Bounds from closed walks for the Hubbard model on a chain with four-rings and four sites per cell at n = 1

Spin-½ electrons move on an infinite one-dimensional lattice with sites A, B, C and D in each cell. Each cell's bonds, with the far end's cell offset in brackets, are of five types:
  α: A–B, with t = 1
  β: A–D, C–A(1), with t = 1
  γ: C–D, with t = 1
  δ: A–A(1), with t = 1
  ζ: B–C, D–B(1), with t = 1.5
Coordination numbers are 5 for A, and 3 for B, C and D.

  H = −Σ_bonds t T_ij + Σ_sites U d_i,

with T_ij = Σ_σ (c†_iσ c_jσ + h.c.), n_i = n_i↑ + n_i↓ and d_i = n_i↑ n_i↓. Here U = 6. There is n = 1 electron per site, and e is the ground-state energy per site. What do closed walks prove about e and ⟨d⟩?

Bounds are rounded outwards (lower ones down, upper ones up). Gaps come from the printed bounds, as does the percentage after “at least”, which is rounded down.

The Langer–Mattis bound. The lattice is bipartite, so averaging over particle–hole conjugation makes every ⟨n_iσ⟩ = ½. Then b_iσ = (2n_i,−σ − 1)c_iσ has {b, b†} = 1 and ⟨{c, b†}⟩ = 0, so c and b obey Pauli's principle as two orbitals would. Since d = (c†b + b†c)/4 + n_σ/2, H is quadratic in them apart from U/4 per site, and a level ε of the hopping matrix gives the block [[ε, 0.75], [0.75, 0]] for each spin. Filling the negative levels gives
  e ≥ 1.5 − avg √(ε² + 2.25),
where avg is the mean over that matrix's spectrum. The Fermi sea in a staggered magnetic field ±Δ has ⟨d_i⟩ = ¼ − m_i², m_i being its staggered shift of ⟨n_i↑⟩. With |U|m² ≥ 2Δm − Δ²/|U|,
  e ≤ 1.5 + Δ²/6 − avg √(ε² + Δ²).

At wave number k the levels solve ε⁴ + (2 cos k)ε³ − 8.5ε² + (1.5 cos k)ε + 4 = 0. Let w count the walks of j steps to each site, weighted by the product of their t. Then Σw², averaged over the start, is M_2j = avg ε^2j.
  From A, by j:
    1: 1 on A(−1), C(−1), B, D, A(1). Σw² = 5.
    2: 5 on A; 3.5 on D(−1), C; 2.5 on B(−1), B(1); 1 on A(−2), C(−2), D(1), A(2). Σw² = 66.
    3: 15.5 on B; 13 on A(−1), A(1); 12.25 on C(−1), D; 5.75 on D(−2), C(1); 2.5 on B(−2), B(2); 1 on A(−3), C(−3), D(2), A(3). Σw² = 961.
    4: 66 on A; 48.5 on D(−1), C; 40 on B(−1), B(1); 23.25 on A(−2), A(2); 22.5 on C(−2), D(1); 5.75 on D(−3), C(2); 2.5 on B(−3), B(3); 1 on A(−4), C(−4), D(3), A(4). Σw² = 14436.75.
  From B, by j:
    1: 1.5 on D(−1), C; 1 on A. Σw² = 5.5.
    2: 5.5 on B; 2.5 on A(−1), C(−1), D, A(1). Σw² = 55.25.
    3: 15.5 on A; 13.25 on D(−1), C; 6.25 on B(−1), B(1); 2.5 on A(−2), C(−2), D(1), A(2). Σw² = 694.5.
    4: 55.25 on B; 40 on A(−1), A(1); 38.125 on C(−1), D; 14.375 on D(−2), C(1); 6.25 on B(−2), B(2); 2.5 on A(−3), C(−3), D(2), A(3). Σw² = 9676.
    5: 211.5 on A; 161 on D(−1), C; 118.75 on B(−1), B(1); 65.625 on A(−2), A(2); 63.75 on C(−2), D(1); 14.375 on D(−3), C(2); 6.25 on B(−3), B(3); 2.5 on A(−4), C(−4), D(3), A(4). Σw² ≈ 142040.
  From C (and likewise D), by j:
    1: 1.5 on B; 1 on D, A(1). Σw² = 4.25.
    2: 4.25 on C; 3.5 on A; 2.5 on B(1); 2.25 on D(−1); 1 on D(1), A(2). Σw² = 43.625.
    3: 13.25 on B; 12.25 on A(1); 11.5 on D; 5.75 on A(−1), C(−1), C(1); 2.5 on B(2); 1 on D(2), A(3). Σw² = 565.3125.
    4: 48.5 on A; 43.625 on C; 38.125 on B(1); 31.375 on D(−1); 22.5 on A(2); 21.75 on D(1); 14.375 on B(−1); 5.75 on A(−2), C(−2), C(2); 2.5 on B(3); 1 on D(3), A(4). Σw² = 7986.6875.
Carried on to j = 6, this gives M_2 = (5 + 5.5 + 2 × 4.25)/4 = 4.75, M_4 = (66 + 55.25 + 2 × 43.625)/4 = 52.125, M_6 = (961 + 694.5 + 2 × 565.3125)/4 = 696.53125, M_8 ≈ 10022, M_10 ≈ 149830 and M_12 ≈ 2292600. Numbers marked ≈ are rounded from exact fractions, which the later steps use.

In x = ε², the square root has negative even derivatives and positive odd ones. So Gauss's quadrature overestimates its mean, and Radau's, with an extra node at x = 0, underestimates it.
  One Gauss node, at M_2: e ≥ 1.5 − √(4.75 + 2.25) ≥ −1.1458.
  One Radau node, at M_4/M_2 = 417/38 with weight M_2²/M_4 = 361/834, and Δ = 2.5: 1.5 + 25/24 − (473/834) × 2.5 − (361/834)√(417/38 + 6.25) gives e ≤ −0.6726.
More nodes are zeros of the orthogonal polynomials P_(j+1) = εP_j − a_j P_(j−1), with a_j = 4.75, 473/76, 6883/1634, ≈3.9102, ≈4.6791, ≈3.4231. An equation with ≈ has rounded coefficients, and the nodes solve the exact one. Each sum is of weight × square root, and its bound is certified from unrounded values.
  Gauss, to M_6: 344x² − 5224x + 6883 = 0 at 1.45745 and 13.72860; 0.73168 × 1.92547 + 0.26832 × 3.99732 ≈ 2.48139, so e ≥ −0.9814.
  Radau, to M_8, Δ = 2.4: x² − 19.096x + 62.918 ≈ 0 at 4.23318 and 14.86307; 0.38679 × 2.40000 + 0.41056 × 3.16120 + 0.20265 × 4.54126 ≈ 3.14644, so e ≤ −0.6864.
  Gauss, to M_10: x³ − 23.775x² + 133.98x − 93.623 ≈ 0 at 0.81175, 7.42012 and 15.54350; 0.59970 × 1.74979 + 0.24114 × 3.10968 + 0.15916 × 4.21823 ≈ 2.47059, so e ≥ −0.9706.
  Radau, to M_12, Δ = 2.4: x³ − 27.198x² + 199.34x − 309 ≈ 0 at 2.11080, 9.23336 and 15.85429; 0.26959 × 2.40000 + 0.40742 × 2.80549 + 0.18589 × 3.87213 + 0.13710 × 4.64912 ≈ 3.14721, so e ≤ −0.6872.
Walks of 16 steps give −0.9695 ≤ e ≤ −0.6872, and of 24 or 32 steps give −0.9694 ≤ e ≤ −0.6872, in <0.1 s. By Radau's rule the lower formula is at most −0.9693.

Anderson's bound instead spreads one cell of H − μN over equivalent terms of an operator h on the sites A0 B0 C0 D0 A1 B1, numbered from 1, and takes its lowest level over all particle numbers. Sites are named by position, so B1 is site B of cell 1. The best weights, at μ = 3, round to
  h = −(T_12 + T_56)/2 − 2(T_14 + T_35)/2 − T_34 − T_15 − 3(T_23 + T_46)/2 + 6(d_1 + d_5)/2 + 6(d_2 + d_6)/2 + 12(d_3 + d_4)/2 − 3(n_1 + n_5)/2 − 3(n_2 + n_6)/2 − 6(n_3 + n_4)/2.
With 0, 1, 2, … electrons the lowest levels are about 0.00, −5.17, −9.59, −12.13, −14.05, −15.41, −16.426, −15.41, −14.05, −12.13, −9.59, −5.17, 0.00. The proved minimum gives e ≥ [−16.4258 + 3 × 4]/4 ≥ −1.1065.
Below, U varies, and the best bounds' gap is relative to |upper bound|.
U | Langer–Mattis | cluster | upper bound | gap
1.5 | −1.4890 | −1.7618 | −1.4259 | 4.4%
3 | −1.2658 | −1.4916 | −1.0783 | 17%
6 | −0.9694 | −1.1065 | −0.6872 | 41%
12 | −0.6441 | −0.6945 | −0.3798 | 70%
24 | −0.3702 | −0.3816 | −0.1958 | 89%
The cluster is better in no row. At large U the two formulas tend to −9.5/|U| and −4.75/|U|.

At U = 6, a matrix-product state of bond dimension 100 improves the upper bound to −0.7913, so at least 36% of the gap between the two 32-step bounds lies on the upper side. Thus −0.9694 ≤ e ≤ −0.7913. The lower bound comes from walks of 32 steps, by a separate certificate that is not shown. Since e is concave in U with slope ⟨d⟩, the chord to U = 12 gives ⟨d⟩ ≥ (−0.6441 + 0.7913)/6 ≥ 0.024, and that to U = 1.5 gives ⟨d⟩ ≤ (−0.7913 + 1.4890)/4.5 ≤ 0.156. Uncertified, the 32-step lower bound's slope is 0.078, and the best trial state has 0.092.